Three-index conditions on a few orbitals: H₂SiF with Si–H at 3 Å, (7e, 7o)

The model geometry is Cs, with these bond lengths in Å: Si–F 1.63; each Si–H 1.50. Angles: H1–Si–H2 111°, H1–Si–F 108°. From there Si–H1 and Si–H2 are set to 3 Å, the pieces moving rigidly. H is the Coulomb Hamiltonian of 7 electrons in the 7 natural orbitals of a ²A′ CASSCF/def2-SVP solution, with 9 inner orbitals (7 a′, 2 a″) kept full. This finite model is defined by its integrals in double precision, and its lower bounds say nothing about the continuum.

Orbitals (Cs labels; main atomic weights; outer means beyond the valence shells):
1 (a′): σ(Si–F); F 2p 74%, Si 3s 9%
2 (a′): on Si; Si 3s 80%, Si 3p 14%
3 (a″): σ(Si–H); H 1s 60%, Si 3p 38%
4 (a′): nonbonding; H 1s 93%
5 (a″): σ*(Si–H); Si 3p 57%, H 1s 40%
6 (a′): Si 3p
7 (a′): partly outer

The determinant Φ with occupations |2221000⟩ and unpaired spins up lies at −389.0727 hartree. E is H's lowest doublet eigenvalue, in millihartree (mEh) from there, and −E will be called the correlation energy. On which orbitals must T1 and T2′ be imposed to mend the DQG lower bound?

Energy bounds are rounded outwards (lower ones down, upper ones up). The gaps and percentages that follow come from the printed numbers.

⟨H⟩ is linear in the one- and two-electron density matrices (the moments), so its minimum under conditions that every state obeys is a lower bound, here certified in interval arithmetic. The minimizing moments are called the optimum. With annihilators a, occupations n = a†a and their total N, ⟨B†B⟩ ≥ 0 for any linear combination B of monomials aa (D), a†a† (Q) or a†a (G). For aaa (T1) or a†aa (T2), the three-electron terms cancel in ⟨B†B + BB†⟩ ≥ 0. T2′ is ⟨B†B + CC†⟩ ≥ 0, where C is of type a†aa and B adds single annihilators to it. With S_z = S = 1/2, the sum rules are ⟨X(N↑ − 4)⟩ = ⟨X(N↓ − 3)⟩ = ⟨XS₊⟩ = 0 for X = 1 or a†a.

Full CI (404 ²A′ functions) gives a state Ψ with the leading weights |2221000⟩ 0.662, |2211100⟩ 0.163, |2201200⟩ 0.097, |2202010⟩ 0.019, |2021020⟩ 0.014, |2210110⟩ 0.011 and occupations 1.988, 1.939, 1.564, 1.003, 0.399, 0.093, 0.013. Ψ proves E ≤ −153.2227 and is numerically exact, so a lower bound's gap to that is its own slack. DQG gives E ≥ −159.86 in 0.5 s, a gap of 6.6373 mEh, or 4.3% of the correlation energy.

Restricted to k orbitals, T1 and T2′ are matrices with one row for each operator, or C(2k,3) + 2k C(2k,2) + 2k rows. The DQG optimum, with (uncertified) occupations 1.987, 1.914, 1.557, 1.013, 0.393, 0.123, 0.014, violates them by over 10⁻⁵ on 14 of the 21 pairs, 35 of the 35 triples and 35 of the 35 quadruples of orbitals. An eigenvalue is the least value of a condition's mean square over B with coefficients of norm 1. Each line below adds the conditions on one of the most violated sets to DQG, or on all sets of a size at once, as separate matrices.
orbitals | rows | lowest eigenvalue | E ≥ | DQG gap closed
{2,4} | 32 | −0.0045 | −159.82 | 0.6%
{2,5} | 32 | −0.0016 | −159.86 | 0%
{2,3,5} | 116 | −0.013 | −159.60 | 3.9%
{2,4,5} | 116 | −0.0087 | −159.68 | 2.7%
{2,4,6} | 116 | −0.0085 | −159.49 | 5.6%
{2,3,4,5} | 288 | −0.022 | −158.95 | 14%
{2,3,5,6} | 288 | −0.021 | −157.98 | 28%
{3,4,5,6} | 288 | −0.016 | −159.22 | 9.6%
{2,3,4,6} | 288 | −0.015 | −158.95 | 14%
all pairs | 672 | – | −159.77 | 1.4%
all triples | 4060 | – | −158.57 | 19%

Now grow the best of those quadruples, 2 [on Si], 3 [σ(Si–H)], 5 [σ*(Si–H)] and 6 [Si 3p], by adding each time the orbital that exposes the lowest eigenvalue. The DQG optimum violates T1 on the set. Take B₁ = a₆↑a₃↓a₂↓ and B₂ = a₆↓a₅↑a₂↓ (braces are anticommutators).
rounded mean of | Ψ | DQG
{B₁†, B₁} = n₂↓n₃↓n₆↑ + (1−n₂↓)(1−n₃↓)(1−n₆↑) = 1 − n₂↓ − n₃↓ − n₆↑ + n₂↓n₃↓ + n₂↓n₆↑ + n₃↓n₆↑ | 0.007 | 0.012
{B₂†, B₂} = n₂↓n₅↑n₆↓ + (1−n₂↓)(1−n₅↑)(1−n₆↓) | 0.009 | 0.004
{B₁†, B₂} = [n₂↓ + (1−n₂↓)]a†₃↓a†₆↑a₆↓a₅↑ = a†₃↓a†₆↑a₆↓a₅↑ | 0.000 | −0.017
In the last column the cross term's size exceeds the Cauchy–Schwarz limit √(0.012×0.004) = 0.007. For B = B₁ + B₂, ⟨B†B + BB†⟩ = 0.012 + 0.004 − 2×0.017 = −0.018, against 0.016 in Ψ.
The DQG optimum violates T2′ on the set. Take B₁ = n₂↑a₃↓, B₂ = n₂↓a₃↓ and B₃ = a†₂↑a₅↑a₂↓.
rounded mean of | Ψ | DQG
{B₁†, B₁} = n₂↑n₃↓ + n₂↑(1−n₃↓) = n₂↑ | 0.972 | 0.959
{B₂†, B₂} = n₂↓n₃↓ + n₂↓(1−n₃↓) | 0.968 | 0.955
{B₃†, B₃} = (1−n₂↑)n₂↓n₅↑ + n₂↑(1−n₂↓)(1−n₅↑) | 0.008 | 0.000
{B₁†, B₂} = n₂↑n₂↓n₃↓ + n₂↑n₂↓(1−n₃↓) = n₂↑n₂↓ | 0.964 | 0.953
{B₁†, B₃} = −a†₂↑a†₃↓a₂↑a†₂↑a₅↑a₂↓ = −a†₂↑a†₃↓a₅↑a₂↓ | −0.001 | 0.009
{B₂†, B₃} = −a†₂↑a₅↑a₂↓a†₂↓a†₃↓a₂↓ = a†₂↑a†₃↓a₅↑a₂↓ | 0.001 | −0.009
For B = B₁ − B₂ − B₃, the last column gives ⟨B†B + BB†⟩ = 0.959 + 0.955 + 0.000 − 2×0.953 − 2×0.009 − 2×0.009 = −0.028, against 0.024 in Ψ. With 288 rows on {2,3,5,6} (0.6 s), E ≥ −157.98: 28% of the DQG gap is closed.

Adding orbital 1, 4 or 7 would expose an eigenvalue of −0.0072, −0.030 or −0.0039, so 4 [nonbonding] is next. The previous optimum violates T1 on the enlarged set. Take B₁ = a₅↑a₃↑a₂↓, B₂ = a₆↑a₅↑a₃↓ and B₃ = a₆↑a₄↑a₂↓.
rounded mean of | Ψ | optimum
{B₁†, B₁} = n₂↓n₃↑n₅↑ + (1−n₂↓)(1−n₃↑)(1−n₅↑) = 1 − n₂↓ − n₃↑ − n₅↑ + n₂↓n₃↑ + n₂↓n₅↑ + n₃↑n₅↑ | 0.1126 | 0.1076
{B₂†, B₂} = n₃↓n₅↑n₆↑ + (1−n₃↓)(1−n₅↑)(1−n₆↑) | 0.0362 | 0.0528
{B₃†, B₃} = n₂↓n₄↑n₆↑ + (1−n₂↓)(1−n₄↑)(1−n₆↑) | 0.0214 | 0.0234
{B₁†, B₂} = −[n₅↑ + (1−n₅↑)]a†₂↓a†₃↑a₆↑a₃↓ = −a†₂↓a†₃↑a₆↑a₃↓ | −0.0051 | 0.0040
{B₁†, B₃} = [n₂↓ + (1−n₂↓)]a†₃↑a†₅↑a₆↑a₄↑ = a†₃↑a†₅↑a₆↑a₄↑ | −0.0466 | −0.0469
{B₂†, B₃} = [n₆↑ + (1−n₆↑)]a†₃↓a†₅↑a₄↑a₂↓ = a†₃↓a†₅↑a₄↑a₂↓ | 0.0031 | 0.0225
For B = B₁ − B₂ + 2B₃, the last column gives ⟨B†B + BB†⟩ = 0.1076 + 0.0528 + 4×0.0234 − 2×0.0040 − 4×0.0469 − 4×0.0225 = −0.0316, against 0.0458 in Ψ.
The previous optimum violates T2′ on the enlarged set. Take B₁ = a†₃↓a₄↑a₂↑, B₂ = a†₄↓a₅↑a₂↑, B₃ = a†₅↓a₆↑a₂↑ and B₄ = a†₂↓a₅↑a₂↑.
rounded mean of | Ψ | optimum
{B₁†, B₁} = n₂↑(1−n₃↓)n₄↑ + (1−n₂↑)n₃↓(1−n₄↑) = n₃↓ − n₂↑n₃↓ + n₂↑n₄↑ − n₃↓n₄↑ | 0.1507 | 0.1576
{B₂†, B₂} = n₂↑(1−n₄↓)n₅↑ + (1−n₂↑)n₄↓(1−n₅↑) | 0.1321 | 0.1280
{B₃†, B₃} = n₂↑(1−n₅↓)n₆↑ + (1−n₂↑)n₅↓(1−n₆↑) | 0.0288 | 0.0316
{B₄†, B₄} = n₂↑(1−n₂↓)n₅↑ + (1−n₂↑)n₂↓(1−n₅↑) | 0.0033 | 0.0070
{B₁†, B₂} = [n₂↑ + (1−n₂↑)]a†₄↑a†₄↓a₅↑a₃↓ = a†₄↑a†₄↓a₅↑a₃↓ | 0.0079 | 0.0174
{B₁†, B₃} = [n₂↑ + (1−n₂↑)]a†₄↑a†₅↓a₆↑a₃↓ = a†₄↑a†₅↓a₆↑a₃↓ | −0.0251 | −0.0320
{B₁†, B₄} = −[n₂↑ + (1−n₂↑)]a†₂↓a†₄↑a₅↑a₃↓ = −a†₂↓a†₄↑a₅↑a₃↓ | −0.0031 | −0.0225
{B₂†, B₃} = [n₂↑ + (1−n₂↑)]a†₅↑a†₅↓a₆↑a₄↓ = a†₅↑a†₅↓a₆↑a₄↓ | −0.0428 | −0.0419
{B₂†, B₄} = −[n₂↑n₅↑ − (1−n₂↑)(1−n₅↑)]a†₂↓a₄↓ = (1 − n₂↑ − n₅↑)a†₂↓a₄↓ | −0.0086 | −0.0165
{B₃†, B₄} = [n₂↑ + (1−n₂↑)]a†₂↓a†₆↑a₅↓a₅↑ = a†₂↓a†₆↑a₅↓a₅↑ | 0.0013 | −0.0024
For B = B₁ + B₂ + 2B₃ + 3B₄, the last column gives ⟨B†B + BB†⟩ = 0.1576 + 0.1280 + 4×0.0316 + 9×0.0070 + 2×0.0174 − 4×0.0320 − 6×0.0225 − 4×0.0419 − 6×0.0165 − 12×0.0024 = −0.0486, against 0.1173 in Ψ. With 580 rows on {2,3,4,5,6} (1.0 s), E ≥ −156.10: 57% of the DQG gap is closed.

Adding orbital 1 or 7 would expose an eigenvalue of −0.0095 or −0.0080, so 1 [σ(Si–F)] is next. The previous optimum violates T1 on the enlarged set. Take B₁ = a₆↓a₅↓a₁↑ and B₂ = a₆↓a₅↓a₂↑.
rounded mean of | Ψ | optimum
{B₁†, B₁} = n₁↑n₅↓n₆↓ + (1−n₁↑)(1−n₅↓)(1−n₆↓) = 1 − n₁↑ − n₅↓ − n₆↓ + n₁↑n₅↓ + n₁↑n₆↓ + n₅↓n₆↓ | 0.0090 | 0.0067
{B₂†, B₂} = n₂↑n₅↓n₆↓ + (1−n₂↑)(1−n₅↓)(1−n₆↓) | 0.0036 | 0.0038
{B₁†, B₂} = [n₅↓n₆↓ − (1−n₅↓)(1−n₆↓)]a†₁↑a₂↑ = −(1 − n₅↓ − n₆↓)a†₁↑a₂↑ | 0.0016 | 0.0058
In the last column the cross term's size exceeds the Cauchy–Schwarz limit √(0.0067×0.0038) = 0.0050. For B = B₁ − B₂, ⟨B†B + BB†⟩ = 0.0067 + 0.0038 − 2×0.0058 = −0.0011, against 0.0094 in Ψ.
The previous optimum violates T2′ on the enlarged set. Take B₁ = a†₂↓a₅↑a₁↑ and B₂ = a†₁↓a₅↑a₁↑.
rounded mean of | Ψ | optimum
{B₁†, B₁} = n₁↑(1−n₂↓)n₅↑ + (1−n₁↑)n₂↓(1−n₅↑) = n₂↓ − n₁↑n₂↓ + n₁↑n₅↑ − n₂↓n₅↑ | 0.0131 | 0.0095
{B₂†, B₂} = n₁↑(1−n₁↓)n₅↑ + (1−n₁↑)n₁↓(1−n₅↑) | 0.0005 | −0.0008
{B₁†, B₂} = −[n₁↑n₅↑ − (1−n₁↑)(1−n₅↑)]a†₁↓a₂↓ = (1 − n₁↑ − n₅↑)a†₁↓a₂↓ | −0.0015 | −0.0050
The last column's −0.0008 for B₂ is already impossible, and the cross term makes it worse. For B = B₁ + 2B₂, ⟨B†B + BB†⟩ = 0.0095 − 4×0.0008 − 4×0.0050 = −0.0137, against 0.0091 in Ψ. With 1,024 rows on {1,2,3,4,5,6} (2.2 s), E ≥ −154.532: 80% of the DQG gap is closed.

Orbital 7 [partly outer] comes last. With 1,652 rows on {1,2,3,4,5,6,7} (8.2 s), E ≥ −153.3076: 99% of the DQG gap is closed, and 0.0849 mEh (0.055% of the correlation energy) is left.

Leaving one orbital out loses part of the full gain, from DQG to T1 and T2′ on all orbitals:
orbital | occupation in Ψ | E ≥ | share of the full gain lost
1 [σ(Si–F)] | 1.988 | −155.24 | 29%
2 [on Si] | 1.939 | −158.67 | 82%
3 [σ(Si–H)] | 1.564 | −156.89 | 55%
4 [nonbonding] | 1.003 | −155.98 | 41%
5 [σ*(Si–H)] | 0.399 | −157.02 | 57%
6 [Si 3p] | 0.093 | −157.52 | 64%
7 [partly outer] | 0.013 | −154.532 | 19%

So 5 of the 7 orbitals, with 35% of the rows, bring 57% of what all 7 gain.